Casimir bounds for spins 1/2 and 3/2 on a square pyramid

Sites 1, 2, 3, 4 have spin s = 3/2; site 5 has spin s = 1/2. H = Σ J Sᵢ·Sⱼ over 8 bonds:
J = 4 on 1–2, 1–4, 2–3, 3–4
J = 1 on 1–5, 2–5, 3–5, 4–5
Bound E₀, the lowest of its 512 energies, by splitting H into solvable pieces.

Bounds are rounded outwards (lower ones down, upper ones up). Gaps come from the printed bounds.

If H is a sum of pieces, E₀ is at least the sum of their lowest eigenvalues. S(A) sums the spins on the sites A, so S(A)² = Σ s(s+1) + 2Σ Sᵢ·Sⱼ. Two such spins of sizes a and b, coupled to c (written a ⊗ b → c), have S(A)·S(B) = [c(c+1) − a(a+1) − b(b+1)]/2. Images are under the 8 symmetries generated by (2 4) and (1 2)(3 4).

Minimizing each bond, E₀ ≥ −4×4×(3/2)×(3/2 + 1) − 4×(1/2)×(3/2 + 1) = −65. That would need S₁·S(2,4,5) = −2×3.75 − 1.25 = −8.75, below its minimum −6.75.

A star is a site with some of its neighbours. A linear program shares the couplings among stars:
  S₁·S(2,4,5) ≥ −(3/2)×(7/2 + 1) = −6.75; likewise S₂·S(1,3,5), S₃·S(2,4,5) and S₄·S(1,3,5)
  S₁·S(2,4) ≥ −(3/2)×(3 + 1) = −6; likewise S₂·S(1,3), S₃·S(2,4) and S₄·S(1,3)
Pairs in several pieces get their full J: 4×1 = 4 on 1–2 (and pairs equivalent by symmetry). So E₀ ≥ −4×6.75 − 4×6 = −51. No weights do better: ⟨Sᵢ·Sⱼ⟩ = −3 on 1–2, 1–4, 2–3, 3–4; −0.75 on 1–5, 2–5, 3–5, 4–5 obeys all such inequalities at this energy. But it makes S(1,2,5)² = 8.25 + 2×(−3 − 2×0.75) = −0.75, below its minimum 0.75.

Adding triangles:
  1.75 S₁·S(2,4) ≥ −1.75×(3/2)×(3 + 1) = −10.5; likewise S₂·S(1,3), S₃·S(2,4) and S₄·S(1,3)
  0.25 S(1,2,5)² ≥ 0.25×(1/2)×(3/2) = 0.1875; likewise S(1,4,5)², S(2,3,5)² and S(3,4,5)²
Pairs in several pieces get their full J: 2×1.75 + 0.5 = 4 on 1–2; 2×0.5 = 1 on 1–5 (and pairs equivalent by symmetry). Subtract the squares' s(s+1) terms, 2×3.75 + 1×0.75 = 8.25. So E₀ ≥ −4×10.5 + 4×0.1875 − 8.25 = −49.5. Bicliques such as S(1,3)·S(2,4,5) gain nothing.

S(A)², S(B)² and S(A)·S(B) commute, so mixed pieces are solvable too, bonded or not:
  S₅·S(1,2,3,4) + S(1,2,3,4)² is least at 1/2 ⊗ 0 → 1/2: 0 + 0 = 0
  S₁·S(2,4) − 0.5 S(2,4)² is least at 3/2 ⊗ 3 → 3/2: (−6) − 0.5×12 = −12 [4 images]
Pairs in several pieces get their full J: 2 + 2×1 = 4 on 1–2; 2 − 2×1 = 0 on 1–3 (and pairs equivalent by symmetry). So E₀ ≥ −4×12 = −48.

Any state's mean energy bounds E₀ from above. A collinear state with 2, 4 down frustrates 1–5, 3–5 and gives −4×9 − 2×0.75 + 2×0.75 = −36. In a coupled state Sᵢ acts as gᵢS(A) (projection theorem), with g = 1 at first. Joining A to B adds the energy K times the product S(A)·S(B), where K = Σ J gᵢgⱼ over the bonds between them:
  Align S(1,3) to 3: g = 1/2.
  Align S(2,4) to 3: g = 1/2.
  S(1,3) with S(2,4), 3 ⊗ 3 → 0: product (0 − 12 − 12)/2 = −12, K = 4×4×(1/2)×(1/2) = 4, energy −48.
So E₀ ≤ −48, with S = 1/2 carried by S₅.

method | certified E₀ | relative gap to −48.000
8 bonds | ≥ −65.000 | 35%
+ 27 stars | ≥ −51.000 | 6.3%
+ 4 triangles | ≥ −49.500 | 3.1%
+ 7 bicliques | ≥ −49.500 | 3.1%
5 pieces as above | ≥ −48.000 | 0
SDP, ⟨O†O⟩ ≥ 0 for O linear in the spins (3 moments, <0.1 s) | ≥ −60.094 | 25%
SDP, O quadratic (13 moments, <0.1 s) | ≥ −48.0001 | <0.001%
collinear | ≤ −36.000 | 25%
coupled | ≤ −48.000 | 0

The bounds meet: E₀ = −48 exactly, and the coupled state minimizes every piece of the last split at once.